Bosons with three-body repulsion on the face-centred cubic lattice at filling 2

Each site of the infinite face-centred cubic lattice holds any number of bosons, n = b†b. A site has 12 neighbours.
H = −Σ_⟨ij⟩ K_ij + Σ u_i, with K_ij = b_i†b_j + h.c. and u = 8n(n − 1) + (40/3)n(n − 1)(n − 2).
Bound e, the lowest energy per site at mean density ⟨n⟩ = 2.

Bounds and percentage ranges are rounded outwards (lower ends down, upper ends up), and the tail's coefficients down. Gaps and other percentages come from the printed numbers.

Anderson's bound writes H as a sum of overlapping cluster Hamiltonians h, each at least its lowest level. A chemical potential handles the density: replacing u by v = u − 30n shifts e by −60. Each h conserves N = Σ n, so small N can be diagonalized (levels at or near the minimum are rounded down, to certified floors). For the tail of large N, h is bounded by a sum of one-site floors, since ±K_ij ≤ n_i + n_j.
A bond has h = −K₁₂ + (1/12)(v₁ + v₂). On |2, 2⟩, |3, 1⟩, |4, 0⟩ (symmetrized) it is [−22/3, −2√3, 0; −2√3, 2/3, −2; 0, −2, 74/3]. For N = 0…4 the lowest levels are 0, −3.5, −6.442, −8.425, −8.6397. For whole n the floor is (10/9)n³ − (8/3)n² − (35/18)n ≥ 5n − 47/3 on each end, so h ≥ 5N − 94/3, which is at least −6.3334 from N = 5 on. So e ≥ 60 + 6 × (−8.6397) ≥ 8.161.

For the star of bonds around a site, let h be 0.53u − 31.3n at the centre, plus the mean of 0.47u − 20n − 6K over its 12 neighbours. For N = 0…28 the lowest levels are 0, −31.401, −54.401, −56.63, −58.803, −60.924, −62.992, −65.008, −66.971, −68.881, −70.736, −72.533, −74.269, −75.942, −77.544, −79.072, −80.518, −81.877, −83.143, −84.309, −85.368, −86.312, −87.131, −87.807, −88.316, −88.6138, −88.605, −87.409, −85.805, and none is below −83.905 from there to N = 35. For whole n the floor is (106/15)n³ − 16.96n² − 27.407n ≥ 2.3n − 70.721 on the centre and (47/90)n³ − (94/75)n² − (323/225)n ≥ 2.3n − 629/75 on each of 12 tips, so h ≥ 2.3N − 171.361, which is at least −88.561 from N = 36 on. The stars add up to H with u replaced by u − 51.3n, so e ≥ 102.6 − 88.6138 ≥ 13.986.

Trial states bound e from above. The best Gutzwiller product of one-site states that was found has probabilities P(0), P(1), … ≈ <0.001, 0.054, 0.891, 0.055, <0.001, … with |⟨b⟩| = 0.70. From its unrounded amplitudes, on-site energy 21.299 and hopping −5.923 give e ≤ 15.376. Products of clusters of 2 sites, holding 1/12 of the bonds, give 15.341. Those of 3 sites, holding 1/6 of the bonds, give 15.304. Those of 4 sites, holding 1/4 of the bonds, give 15.263.

In the table, a cluster's bonds first have equal weights within a class, each with its share of its ends. Then each u, n and bond gets its own weight. The chemical potential is optimized for every entry. Sectors up to the listed N are certified one by one, on symmetric states, which hold the lowest level by Perron–Frobenius. A 4-clique is four mutually bonded sites, and also counts as two triangles on one bond. An asterisk means that the tail's floor is reached, so a higher N could do better. Gaps from the reweighted bounds to 15.263 are relative to T = 5.86, the size of the hopping energy in the cluster product.
clusters | sites | N ≤ | states in the largest sector | e ≥ (equal) | e ≥ (reweighted) | gap | seconds
bonds | 2 | 24 | 13 | 8.162 | 8.162 | 121% | 0.06
triangles | 3 | 9 | 12 | 10.554 | 10.554 | 80% | 0.03
4-cliques | 4 | 12 | 34 | 11.667 | 11.667 | 61% | 0.05
two triangles on one bond | 4, 4, 4 | 12 | 140 | 11.565 | 11.665 | 61% | 0.4
stars | 13 | 35 | 62458 | 13.812* | 13.997* | 22% | 190

For the stars, leaving the weights of n or of u unoptimized gives 13.871 or 13.937. With all weights free, also making equivalent sites agree on every P(n) up to n = 5 gives 14.000. Thus 14.000 ≤ e ≤ 15.263, and the Gutzwiller bound is too high by 1.9% to 24% of T.

With the hopping scaled by s, using reweighted 4-cliques:
s | e ≥ | Gutzwiller e ≤ | its largest |⟨b⟩|
1/4 | 15.791 | 16.000 | 0
1/2 | 15.076 | 16.000 | 0
3/4 | 13.725 | 16.000 | 0
5/4 | 8.932 | 13.314 | 0.92
3/2 | 5.633 | 10.446 | 1.03
2 | −2.160 | 3.367 | 1.13
As e is concave in s, the true hopping energy at s = 1 is at least (−2.16 − 15.263)/1 = −17.423 and at most (15.263 − 15.791)/0.75 = −0.704.